Weighted clusters for the SU(3) Heisenberg model on the square-octagon lattice with centred octagons, J = (1, 1, 1)

SU(3) spins, each with three colours, sit on the infinite square-octagon lattice with centred octagons. Its 2D cell has five sites (A, B1 to B4), and B4(1,0) is B4 shifted by (1,0) cells. Each cell's 14 bonds form three symmetry classes:
class 1, J₁ = 1: B1–B2, B1–B4(1,0), B2–B3(0,1), B3–B4(1,−1) (making squares)
class 2, J₂ = 1: B1–B3, B2–B4 (making dimers)
class 3, J₃ = 1: A–B1, A–B1(−1,0), A–B2, A–B2(0,−1), A–B3, A–B3(−1,0), A–B4, A–B4(0,−1) (spokes, making a connected net)
H = Σ J Pᵢⱼ counts each bond once. Pᵢⱼ swaps two sites' colours. Bound the ground-state energy per site, e.

Bounds are rounded outwards (lower ones down, upper ones up), and a tiny safety margin can shift even round values. Unless stated otherwise, gaps and percentages come from the printed numbers.

Let p₁, p₂, p₃ be the means of ⟨P⟩ over each class. Then e = 0.8 p₁ + 0.4 p₂ + 1.6 p₃. The contents of Young diagrams with at most three rows show 2p₁ + p₂ + 2p₃ ≥ −2 on a five-arm star (B1, A, B2, B3, A(1,0), B4(1,0)) and 8p₃ ≥ −2 on an eight-arm star. Multiplying by 0.4 and 0.1 and summing gives e ≥ −1.0000.

Any state bounds e from above. These repeat a unit along the given cell vectors, perhaps with commuting or disjoint gates on top, so that interval arithmetic can evaluate them on the infinite lattice.
optimized unit | repeated by | e ≤
ten unentangled spins | (1,1) (1,−1) | 10⁻⁶
one 10-site cluster | (1,1) (1,−1) | −0.4170
one 10-site cluster joined by two 3-site and two 2-site gates | (1,1) (1,−1) | −0.5198

For Anderson's cluster bound, spread one cell's total couplings, 4 for p₁, 2 for p₂ and 8 for p₃, over the matching terms in a cluster, to make an operator W. Averaged over its symmetry copies, ⟨W⟩ = 5e in the ground state, so e ≥ λ/5 for its lowest eigenvalue λ. The weights can be tuned, and other terms added with weights that cancel over equivalent places, since neither changes that average. These are five of 38 clusters tried with tuned weights, each the best trade-off of bound and simplicity in its size range, except IV, picked as a weaker contrast:
I, B1 with its five neighbours: B1, B3, A, A(1,0), B2, B4(1,0)
II, a class-3 bond with six of its nine neighbours: A, B1, B3, B2, B2(0,−1), B4, A(1,0), B4(1,0)
III, a class-3 bond with seven of its nine neighbours: A, B1, B3, B2, B2(0,−1), B4, A(1,0), B4(1,0), B1(−1,0)
IV, A with its eight neighbours: A, B1, B2, B3, B4, B1(−1,0), B2(0,−1), B3(−1,0), B4(0,−1)
V, a class-3 bond with eight of its nine neighbours and one further site: A, B1, B3, B2, B2(0,−1), B4, A(1,0), B4(1,0), B4(0,−1), B1(−1,0), B3(0,1)

The table has certified lower bounds on e, with the number of free weights in brackets. The gap is from a row's best bound to the best trial state's energy, relative to 1.4531, that state's depth below the infinite-temperature energy 14/15.
cluster | sites | bonds by class | equal weights | tuned weights | added pair terms | added three-site terms | gap | seconds
I | 6 | 2+1+6 | −1.2001 | −1.1392 (2) | none free | −1.1383 (3) | 43% | 0.2
II | 8 | 3+2+8 | −1.3577 | −1.0617 (10) | −1.0465 (15) | −1.0244 (37) | 35% | 1
III | 9 | 4+2+9 | −1.1958 | −0.9974 (12) | −0.9634 (21) | −0.9389 (57) | 29% | 3
IV | 9 | 4+4+8 | −1.0448 | none free | none free | none free | 36% | 0.1
V | 11 | 6+3+10 | −1.0919 | −0.8823 (16) | −0.8385 (38) | not run | 22% | 22
On V, tuned weights close 37% of the gap from −1.0919 and added pair terms 7.7%.

Number the sites of III from 1 to 9. Each row's terms share its weight evenly.
for | terms | equal weight | mean in a ground state of that W | tuned weight
p₁ | 2–4 | 1 | −0.233 | 1.979
p₁ | 2–8 | 1 | −0.841 | 1.711
p₁ | 3–5 | 1 | −0.931 | 0.029
p₁ | 6–9 | 1 | −0.988 | 0.281
p₂ | 2–3 | 1 | 0.149 | 1.479
p₂ | 4–6 | 1 | −0.898 | 0.521
p₃ | 1–2 | 8/9 | 0.057 | 1.727
p₃ | 1–3 | 8/9 | −0.875 | 1.146
p₃ | 1–4 | 8/9 | 0.509 | 1.053
p₃ | 1–5 | 8/9 | −0.886 | 0.716
p₃ | 1–6 | 8/9 | 0.236 | 0.702
p₃ | 1–9 | 8/9 | 0.120 | 0.887
p₃ | 2–7 | 8/9 | −0.751 | 0.831
p₃ | 3–7 | 8/9 | −0.019 | 0.516
p₃ | 7–8 | 8/9 | −0.905 | 0.422
Equal weights let p₃ be −0.905 on 7–8 but 0.509 on the equivalent 1–4. Tuning gives these two terms the weights 0.42 and 1.1, and both means become −0.303 in a mixture of the tuned W's lowest states. For the Young diagrams [3,3,3], [4,3,2], [5,2,2], [5,3,1], [4,4,1], W's lowest levels are −4.9867, −4.9866, −4.9527, −4.4246, −4.2995, and no other sector goes below the least of them. With these rounded weights, interval Cholesky factorization proves W ≥ −4.9868, so e ≥ −0.9974.

That optimum still tells apart operators that the lattice makes equivalent. Added terms equalize the sets (a), (b) and (c) in turn, each the best of up to four tried, using seven of the nine further free weights.
set | added terms | mean just before its turn | weight
(a) | P on 1–8 | 0.501 | 0.37
(a) | P on 4–7 | 0.331 | 0.02
(a) | P on 5–7 | −0.158 | −0.39
(b) | P on 2–5 | 0.708 | −0.44
(b) | P on 2–6 | 0.740 | 0.17
(b) | P on 3–4 | 0.776 | 0
(b) | P on 3–8 | 0.667 | −0.05
(b) | P on 4–9 | 0.801 | 0.32
(c) | P on 2–9 | 0.316 | 0.31
(c) | P on 4–5 | 0.146 | −0.31
The 15 earlier weights are now 1.88, 1.65, 0.25, 0.22, 1.62, 0.38, 2.03, 1, 1.15, 0.92, 0.67, 0.98, 0.98, 0.22, 0.05. With this rounding, W ≥ −4.8224, so e ≥ −0.9645, a gain of 0.0329. With unrounded weights, the three steps bring 73%, 9% and 18% of the gain. The table's −0.9634 comes from a separate certificate, with all 21 free weights tuned to seven decimals.

The best lower bound is the table's entry for V with added pair terms, whose certificate isn't printed. So −0.8385 ≤ e ≤ −0.5198, which is 0.5198 to 0.8385 below the unentangled state's 0. Diagonalizing 10 sites with periods (1,1) (1,−1) gives an uncertified −0.7640.
uncertified mean | optimum of cluster V | best trial state | difference × coefficient in e
p₁ | −0.3601 | −0.2288 | 0.1050
p₂ | −0.3842 | −0.2087 | 0.0702
p₃ | −0.2479 | −0.1583 | 0.1434
The last column adds up to 0.3186, which differs from cluster V's gap of 0.3187 owing to rounding.

Retuning cluster III, without added terms, at other values of J₃ gives these bounds, beside its uncertified means:
J₃ | e ≥ | p₁ | p₂ | p₃
0.25 | −0.7041 | −0.72 | −0.34 | 0.01
0.5 | −0.7702 | −0.55 | −0.33 | −0.25
0.75 | −0.8790 | −0.53 | −0.28 | −0.29
1.25 | −1.1203 | −0.50 | −0.24 | −0.31
1.5 | −1.2456 | −0.49 | −0.24 | −0.32
2 | −1.5007 | −0.47 | −0.24 | −0.32
Used as a trial state at another J₃, the original ground state has energy e + (1.6 p₃)(J₃ − 1), which can't be below that row's bound. Since e ≤ −0.5198, J₃ = 2 gives p₃ ≥ (−1.5007 + 0.5198)/1.6 ≥ −0.614 and J₃ = 0.25 gives p₃ ≤ (−0.7041 + 0.5198)/(−1.2) ≤ 0.154.